Rydberg blockade on a king's graph with vacancies (41 atoms), at detuning Δ = 2

41 atoms sit on a square grid of spacing 1 (dots are empty):
  1  2  3  .  4  .  5
  6  7  8  .  9 10 11
 12 13 14 15 16 17 18
 19 20 21 22  . 23 24
 25 26 27 28 29 30 31
 32 33 34 35 36 37 38
 39 40  .  .  . 41  .
A radius of 1.6 blockades 115 pairs. No such pair may be doubly excited. In units of half the Rabi frequency, H = −Σ σˣᵢ − Δk on the allowed configurations, where k counts excited atoms and Δ = 2. Bound the lowest energy E₀.

Bounds, including those on Hψ/ψ, ⟨k⟩ and the cliques' levels, are rounded outwards (lower ones down, upper ones up). Widths come from the printed bounds.

Keeping the blockade only inside the cliques {1}, {2,3,8}, {4}, {5,11}, {6,7,12,13}, {9,10,16,17}, {14,15,21,22}, {18,23,24}, {19,20,25,26}, {27,34}, {28,29,35,36}, {30,31,37,38}, {32,33,39,40}, {41} enlarges the space, which can only lower the energy. Each clique is then a superatom whose drive grows as √size, with lowest level −(2 + √(4 + 4×4))/2 > −3.237, −(2 + √(4 + 4×3))/2 = −3, −(2 + √(4 + 4×2))/2 > −2.733 and −(2 + √(4 + 4×1))/2 > −2.415, so E₀ ≥ −7×3.237 − 2×3 − 2×2.733 − 3×2.415 = −41.37. Keeping it inside the larger parts {1…20} and {21…41}, with 2430 and 2140 states, certified diagonalization gives E₀ ≥ −19.863 − 17.736 = −37.599.

Off-diagonal elements are ≤ 0, so E₀ ≥ min Hψ/ψ for any ψ > 0 (Barta). The N(k) configurations with k excitations leave at most F(k) atoms free to be excited. Take ψ = 1ᵏ. Then Hψ/ψ (last column) is lowest for an excited set that leaves the most free:
k | N | F | −k − 2k − F ≥
0 | 1 | 41 | −41
1 | 41 | 38 | −41
2 | 705 | 36 | −42
3 | 6669 | 32 | −41
4 | 38,330 | 30 | −42
5 | 139,895 | 26 | −41
6 | 330,304 | 23 | −41
7 | 506,144 | 20 | −41
8 | 499,084 | 17 | −41
9 | 310,569 | 14 | −41
10 | 118,235 | 11 | −41
11 | 26,390 | 8 | −41
12 | 3287 | 5 | −41
13 | 207 | 2 | −41
14 | 5 | 0 | −42
So this ψ gives E₀ ≥ −42.00. From above, ψ = 3.3ᵏ weights the rows by N×10.89ᵏ, mostly k = 9 (2.4%), k = 10 (10.1%), k = 11 (24.6%), k = 12 (33.4%), k = 13 (22.9%) and k = 14 (6.0%). The unrounded weights give ⟨k⟩ ≥ 11.811, so E₀ ≤ −(2 + 2/3.3)⟨k⟩ ≤ −30.78.

Now let ψ be any function of k. Barta gives E₀ ≥ −41.01 if every ratio r(k) = ψ(k+1)/ψ(k) has F(k)r(k) ≤ 41.01 − 2k − k/r(k−1). Rounding each down:
  r(0) = 41.01/41 → 1.00024
  r(1) = (41.01 − 2 − 1/1.00024)/38 → 1.00026
  r(2) = (41.01 − 4 − 2/1.00026)/36 → 0.97251
  r(3) = (41.01 − 6 − 3/0.97251)/32 → 0.99766
  r(4) = (41.01 − 8 − 4/0.99766)/30 → 0.96668
  r(5) = (41.01 − 10 − 5/0.96668)/26 → 0.99375
  r(6) = (41.01 − 12 − 6/0.99375)/23 → 0.99879
  r(7) = (41.01 − 14 − 7/0.99879)/20 → 1.00007
  r(8) = (41.01 − 16 − 8/1.00007)/17 → 1.00062
  r(9) = (41.01 − 18 − 9/1.00062)/14 → 1.00111
  r(10) = (41.01 − 20 − 10/1.00111)/11 → 1.00191
  r(11) = (41.01 − 22 − 11/1.00191)/8 → 1.00387
  r(12) = (41.01 − 24 − 12/1.00387)/5 → 1.01125
  r(13) = (41.01 − 26 − 13/1.01125)/2 → 1.07731
and finally 41.01 − 28 − 14/1.07731 ≈ 0.015 ≥ 0. This is a tridiagonal eigenproblem with squared off-diagonals (k+1)F(k) = 41, 76, 108, 128, 150, 156, 161, 160, 153, 140, 121, 96, 65, 28. Rayleigh's upper bound replaces F(k) by its mean (k+1)N(k+1)/N(k), giving 41, 68.8, 85.1, 92.0, 91.2, 85.0, 75.1, 63.1, 50.4, 38.1, 27.0, 17.9, 10.6, 4.73.

Barta's and Rayleigh's bounds, each optimized separately, with parameters counted after symmetry and widths relative to the 3.01 that driving provably gains below −28:
  ψ(k), from the two tridiagonal eigenvalues (14 parameters): [−41.01, −31.01], 332%
The larger parts do better from below, and narrow that to [−37.599, −31.01], 219%.

Elsewhere ψ(k) gives [−8.90, −7.87] at Δ = −4, [−23.72, −17.45] at Δ = 0 and [−281.42, −280.23] at Δ = 20. For large Δ the ends approach −14Δ − 28/Δ and −14Δ − 4.73/Δ.